Choosing moments to bound the energy of a seven-site cluster with 12 bonds in the Hubbard model

The seven sites have one orbital each, and the 12 bonds are 1–2–3–4–5–6, 1–3, 1–4, 2–4, 2–6, 2–7, 4–6 and 5–7. The Hamiltonian is H = −t Σ hᵢⱼ + U Σ nᵢ↑nᵢ↓, where hᵢⱼ = Σσ (c†ᵢσ cⱼσ + h.c.) hops along a bond. Here t = −1 and U = 8, so energies are in units of |t|.

E₀ is the lowest energy of this finite lattice model with eight electrons. Which of nine families of constraints raise a lower bound on it most?

Bounds are rounded outwards (lower ones down, upper ones up), and in the table of candidates, shares between 1.5% and 2% are rounded down. Unless stated otherwise, gaps and percentages come from the printed numbers.

The one-electron levels are −2.226, −1.607, −1, −0.412, 0.291, 1.265 and 3.689, so eight free electrons close a shell below a gap of 0.703, at a total of −10.49. With the interaction, the best determinant found, which breaks spin symmetry with |n↑ − n↓| up to 0.94, gives E₀ ≤ 3.939, and a Lanczos vector of spin 0 over 1225 determinants gives E₀ ≤ 2.816. Their difference, 1.123, serves as the correlation energy.

A ground state makes the matrix ⟨A†B⟩ positive semidefinite for A, B in any list of operators, and has ⟨A†(Σnᵢ − 8)⟩ = 0, so the least ⟨H⟩ under these conditions is a lower bound. The first list has 1, cᵢσ, nᵢ, nᵢ↑nᵢ↓, cᵢ↑cᵢ↓, the spins Sᵢ and their adjoints. Averaging over spin rotations and the symmetry (1↔3) leaves 123 unknown moments, and the bound is −2.114. No state has the optimal moments found. They make site 2 empty, single and double with probabilities p₀ = 0.000, p₁ = 1.000 and p₂ = 0.000, for which Cauchy–Schwarz limits √(⟨h₁₂⟩² + ⟨h₂₃⟩² + ⟨h₂₄⟩² + ⟨h₂₆⟩² + ⟨h₂₇⟩²) to √(8p₁)(√p₀ + √p₂) = 0.00, yet they have √(0.804² + 0.804² + 0.026² + 0.034² + 1.536²) = 1.91.

At site 1 the equations of motion are
  [c₁↑, H] = c₂↑ + c₃↑ + c₄↑ + 8n₁↓c₁↑,
  [n₁↓c₁↑, H] = 8n₁↓c₁↑ + (n₁↓c₂↑ − S⁻₁c₂↓ + c†₂↓c₁↑c₁↓) + (n₁↓c₃↑ − S⁻₁c₃↓ + c†₃↓c₁↑c₁↓) + (n₁↓c₄↑ − S⁻₁c₄↓ + c†₄↓c₁↑c₁↓).
They suggest some of these nine candidates, each taken together with adjoints, spin-rotated images and i ↔ j:
- Hubbard operators: nᵢ↓cᵢ↑ on the 7 sites
- hops: Σσ c†ᵢσ cⱼσ on the 12 bonds
- singlet pairs: cᵢ↑cⱼ↓ − cᵢ↓cⱼ↑ on the 12 bonds
- spin-dressed electrons: Sᶻᵢcⱼ↑ + S⁻ᵢcⱼ↓ on the 12 bonds
- charge-dressed electrons: nᵢcⱼ↑ on the 12 bonds
- spin-3/2 operators: S⁺ᵢcⱼ↓ on the 12 bonds
- spin twists: Sᵢ×Sⱼ on the 12 bonds
- distant pair dressings: c†ₖ↓cᵢ↑cᵢ↓ on the 9 pairs i, k two bonds apart
- three-site density matrices: ρ ⪰ 0 on the 21 connected triples

Each round tries every candidate left. The table gives the share of the remaining gap that it closes, and the best is kept. A row ends when its family is kept. Nothing tried in round 6 reaches 2%, so we stop there. Figures for sets whose bounds aren't printed use unrounded values.

candidate | round 1 | round 2 | round 3 | round 4 | round 5 | round 6
Hubbard operators | 72%
hops | 30% | 1% | 1% | 1% | 0.3% | 1.5%
singlet pairs | 36% | 6% | 0% | 1% | 0.4% | 0.5%
spin-dressed electrons | 0% | 66%
charge-dressed electrons | 26% | 20% | 18% | 14%
spin-3/2 operators | 0% | 0% | 12% | 1% | 0.3% | 0.2%
spin twists | 0% | 0% | 3% | <0.1% | 0% | 0%
distant pair dressings | 3% | 6% | 2% | 7% | 11%
three-site density matrices | 58% | 51% | 36%

round | added | moments | largest block | seconds for the kept set | E₀ ≥ | gap/correlation energy
1 | Hubbard operators | 170 | 12 | 0.05 | 1.424 | 124%
2 | spin-dressed electrons | 462 | 31 | 0.2 | 2.343 | 42%
3 | three-site density matrices | 1314 | 31 | 2.5 | 2.514 | 27%
4 | charge-dressed electrons | 1555 | 50 | 2.9 | 2.557 | 23%
5 | distant pair dressings | 1929 | 62 | 5.6 | 2.585 | 21%

The spin-dressed electrons work together with the Hubbard operators: they raise the bound by under 0.001 in round 1, but by 0.919 in round 2. Once the spin-dressed electrons are in, the gain from three-site density matrices falls from 0.710 to 0.171. Leaving one family out of the final set multiplies its gap by 4.3 (Hubbard operators), 2.6 (spin-dressed electrons), 1.57 (three-site density matrices), 1.21 (charge-dressed electrons) and 1.12 (distant pair dressings).

Here are some uncertified moments of the optima found, beside the symmetry-averaged trial state's. Spin correlations are left out where the energy needn't fix them yet.

moment | round 1 | round 2 | round 5 | trial state
⟨n₁⟩ | 1.059 | 1.163 | 1.154 | 1.163
⟨n₂⟩ | 1.216 | 1.100 | 1.105 | 1.022
⟨n₄⟩ | 1.227 | 1.255 | 1.259 | 1.335
⟨n₅⟩ | 1.155 | 1.107 | 1.119 | 1.132
⟨n₆⟩ | 1.157 | 1.143 | 1.155 | 1.181
⟨n₁↑n₁↓⟩ | 0.094 | 0.191 | 0.185 | 0.192
⟨n₂↑n₂↓⟩ | 0.242 | 0.141 | 0.149 | 0.072
⟨n₄↑n₄↓⟩ | 0.265 | 0.290 | 0.296 | 0.370
⟨n₅↑n₅↓⟩ | 0.179 | 0.139 | 0.153 | 0.165
⟨n₆↑n₆↓⟩ | 0.177 | 0.173 | 0.187 | 0.213
⟨h₁₂⟩ | −0.649 | −0.437 | −0.440 | −0.214
⟨h₁₃⟩ | −0.596 | −0.872 | −0.850 | −1.021
⟨h₁₄⟩ | −0.685 | −0.644 | −0.634 | −0.727
⟨h₂₄⟩ | −0.480 | −0.355 | −0.355 | −0.336
⟨h₂₆⟩ | −0.631 | −0.618 | −0.564 | −0.470
⟨S₁·S₂⟩ | – | −0.168 | −0.100 | 0.001
⟨S₁·S₃⟩ | – | −0.330 | −0.345 | −0.468
⟨S₁·S₄⟩ | – | −0.125 | −0.112 | −0.093
⟨S₂·S₄⟩ | – | −0.035 | −0.021 | −0.055

The mean occupations per one-electron orbital, each rounded on its own, are:

level | round 1 | round 2 | round 5 | trial state
−2.226 | 1.995 | 1.831 | 1.793 | 1.669
−1.607 | 1.864 | 1.860 | 1.856 | 1.875
−1.000 | 1.357 | 1.599 | 1.579 | 1.673
−0.412 | 1.271 | 1.100 | 1.159 | 1.150
0.291 | 0.946 | 0.903 | 0.886 | 0.890
1.265 | 0.463 | 0.466 | 0.482 | 0.488
3.689 | 0.105 | 0.241 | 0.244 | 0.255

With the multipliers checked in interval arithmetic, the families kept give 2.585 ≤ E₀ ≤ 2.816. For other values of U, here is the bracket with the first list and Hubbard operators, and the share of it that one more family closes.

U | −8 | −2 | 1 | 2 | 4 | 16
E₀ ≤ | −35.502 | −15.766 | −8.169 | −6.088 | −2.624 | 11.900
E₀ ≥ | −36.373 | −16.021 | −8.318 | −6.575 | −3.614 | 10.399
hops | 0% | 0% | 0% | 0% | 0.4% | 2%
singlet pairs | 0% | 0% | 0% | 0% | 3% | 3%
spin-dressed electrons | 14% | 42% | 79% | 75% | 68% | 64%
charge-dressed electrons | 48% | 49% | 46% | 25% | 19% | 26%
spin-3/2 operators | 0% | 0% | 0% | 0% | 0% | 0%
spin twists | 0% | 0% | 0% | 0% | 0% | 0%
distant pair dressings | 9% | 21% | 18% | 8% | 5% | 5%
three-site density matrices | 48% | 37% | 46% | 48% | 44% | 59%